Ground-state bootstrap of a double well coupled to two harmonic modes

On the whole of ℝ³, with ħ = 1, H = ½(p_x² + p_y² + p_z²) + V and
  V = 0.5(x² − 2)² − 0.25x + 0.25(y − x²)² + 0.5z² + 3x²z².
Bound the ground energy E₀ on both sides.

Bounds, including derived ones, are rounded outwards (lower ones down, upper ones up). Widths and growth factors come from the printed numbers, and keep two significant digits.

Expanded, V = 0.75x⁴ + 3x²z² − 0.5x²y − 2x² + 0.25y² + 0.5z² − 0.25x + 2. The ground state is invariant under z → −z. The partial derivatives of V are
  V_x = 3x³ + 6xz² − xy − 4x − 0.25
  V_y = −0.5x² + 0.5y
  V_z = 6x²z + z
Stationarity, ⟨[H, O]⟩ = 0, gives
  O = xp_x: ⟨p_x²⟩ = 3⟨x⁴⟩ + 6⟨x²z²⟩ − ⟨x²y⟩ − 4⟨x²⟩ − 0.25⟨x⟩
  O = yp_y: ⟨p_y²⟩ = −0.5⟨x²y⟩ + 0.5⟨y²⟩
  O = zp_z: ⟨p_z²⟩ = 6⟨x²z²⟩ + ⟨z²⟩
  O = p_x: 3⟨x³⟩ + 6⟨xz²⟩ − ⟨xy⟩ − 4⟨x⟩ − 0.25 = 0
  O = p_y: −0.5⟨x²⟩ + 0.5⟨y⟩ = 0
So E₀ = ⟨ε⟩, with ε = 2.25x⁴ + 9x²z² − 1.25x²y − 4x² + 0.5y² + z² − 0.375x + 2.

Every state has ⟨O†O⟩ ≥ 0, and the ground state also has ⟨O†[H, O]⟩ ≥ 0, as O cannot lower its energy. For O = ∂_x + W, with a polynomial W, these are ⟨P⟩ ≥ 0 and ⟨N⟩ ≥ 0, where
  P = xV_x + W² − W_x, N = ½V_xx − 2WV_x + 0.5|∇W|², and likewise in the other variables.

From below:
  O = ∂_x − 0.33 + 0.23x − 0.02y + 0.18x²: P₁ = 3.0324x⁴ + 6x²z² + 0.0828x³ − 1.0072x²y − 4.0659x² − 0.0092xy + 0.0004y² − 0.7618x + 0.0132y − 0.1211
  O = ∂_y − 0.01 + 0.01x + 0.69y − 0.69x²: P₂ = 0.4761x⁴ − 0.0138x³ − 1.4522x²y + 0.0139x² + 0.0138xy + 0.9761y² − 0.0002x − 0.0138y − 0.6899
  O = ∂_z + 0.98z + 0.12xz: P₃ = 6.0144x²z² + 0.2352xz² + 1.9604z² − 0.12x − 0.98
  ε − 0.5P₁ − 0.5P₂ − 0.5P₃ = 0.49575x⁴ + 2.9928x²z² − 0.0345x³ − 0.0203x²y − 0.1176xz² − 1.974x² − 0.0023xy + 0.01175y² + 0.0198z² + 0.066x + 0.0003y + 2.8955
This equals 0.8 + Σ vᵀGv, where the positive pivots of G's Gaussian elimination show that it is a sum of squares:
  v = (y, x², x, 1), G = [0.01175, −0.01015, −0.00115, 0.00015; −0.01015, 0.49575, −0.01725, −0.99; −0.00115, −0.01725, 0.006, 0.033; 0.00015, −0.99, 0.033, 2.0955], pivots ≈ 0.012, 0.49, 0.0052, 0.080
  v = (xz, z), G = [2.9928, −0.0588; −0.0588, 0.0198], pivots ≈ 3.0, 0.019
Hence E₀ ≥ 0.8.

From above:
  O = ∂_x + 4.4x: N₄ = −26.4x⁴ − 52.8x²z² + 8.8x²y + 39.7x² + 3z² + 2.2x − 0.5y + 7.68
  O = ∂_y + 0.7y: N₅ = 0.7x²y − 0.7y² + 0.495
  O = ∂_z + 3.3z: N₆ = −39.6x²z² + 3x² − 6.6z² + 5.945
  −ε − 0.0859N₄ − 0.732N₅ − 0.192N₆ + 0.009V_x − 0.13V_y = 0.01776x⁴ + 3.13872x²z² + 0.027x³ − 0.01832x²y + 0.054xz² + 0.07877x² − 0.009xy + 0.0124y² + 0.0095z² + 0.15002x − 0.02205y − 4.165742
This equals −4.3 + Σ vᵀGv:
  v = (y, x², x, 1), G = [0.0124, −0.00916, −0.0045, −0.011025; −0.00916, 0.01776, 0.0135, 0; −0.0045, 0.0135, 0.07877, 0.07501; −0.011025, 0, 0.07501, 0.134258], pivots ≈ 0.012, 0.011, 0.068, 0.027
  v = (xz, z), G = [3.13872, 0.027; 0.027, 0.0095], pivots ≈ 3.1, 0.0093
Hence E₀ ≤ 4.3.

Give weight 1 to x and z and weight 2 to y and each momentum. Both conditions, for all O up to a total weight, and stationarity, for products of two such O, form a semidefinite program in the moments. Its least and greatest ⟨H⟩ bound E₀, and its duals are checked exactly. The width between the bounds is relative to the zero-point energy, E₀ − min V ≈ 3.21.

constraints | free moments | lower | upper | width | seconds
⟨V⟩ with position moments only | 13 | −0.3574 | none | — | 0.05
weight 2, without ⟨O†[H, O]⟩ ≥ 0 | 11 | 0.91 | none | — | 0.06
weight 2 (10 operators) | 14 | 0.91 | 4.03 | 0.97 | 0.1
weight 3 (22 operators) | 39 | 2.787 | 3.31 | 0.16 | 0.2
weight 4 (49 operators) | 78 | 2.85101 | 2.893 | 0.013 | 2
weight 5 (91 operators) | 163 | 2.851597 | 2.85182 | 6.9×10⁻⁵ | 20
weight 6 (168 operators) | 268 | 2.85161679 | 2.85161774 | 3.0×10⁻⁷ | 170

Trial states give E₀ ≤ 2.96 (Hartree product) and E₀ ≤ 2.8516184 (24 oscillator states a variable). The bootstrap's upper bound passes the first at weight 4.

With constraints left out at weight 4, each bound's distance from the opposite end of the best interval, [2.85161679, 2.85161774], grows by the factor in brackets:

restriction | lower | upper
momenta appear in no product | 2.756 (×160) | 3.84 (×24)
no product of two momenta | 2.8450 (×11) | 2.99 (×3.3)
⟨O†[H, O]⟩ ≥ 0 only to weight 3, stationarity kept | 2.824 (×45) | 3.31 (×11)
⟨O†O⟩ only to weight 3 | 2.833 (×31) | 3.03 (×4.3)
no O of weight 4 acts on z | 2.840 (×19) | 3.12 (×6.5)

The same constraints bound other means. The further columns are uncertified.

mean of | certified at weight 4 | a loose optimum at weight 2, without ⟨O†[H, O]⟩ ≥ 0 | Hartree product state
x | [0.467, 0.567] | 0.020 | 0.43
y | [0.813, 0.881] | 2.03 | 0.73
x² | [0.813, 0.881] | 2.03 | 0.73
y² | [1.50, 1.63] | 4.83 | 1.25
z² | [0.231, 0.244] | 0.50 | 0.22
xy | [0.52, 0.64] | 0.10 | 0.31
y²z² | [0.325, 0.340] | not fixed | 0.27
x²z² | [0.1468, 0.1564] | 0.00021 | 0.16
x⁴ | [1.35, 1.51] | 4.12 | 1.10

The covariance of x and y is in [0.02, 0.27], so they are correlated. The variance of y is at least 0.723, so the dipole sum rule makes its polarizability at least 4 × 0.723² ≥ 2.090. The harmonic approximation min V + ½Σω, with min V ≈ −0.357 and ω ≈ 0.58, 3.59, 3.68, gives 3.568, which is provably too high.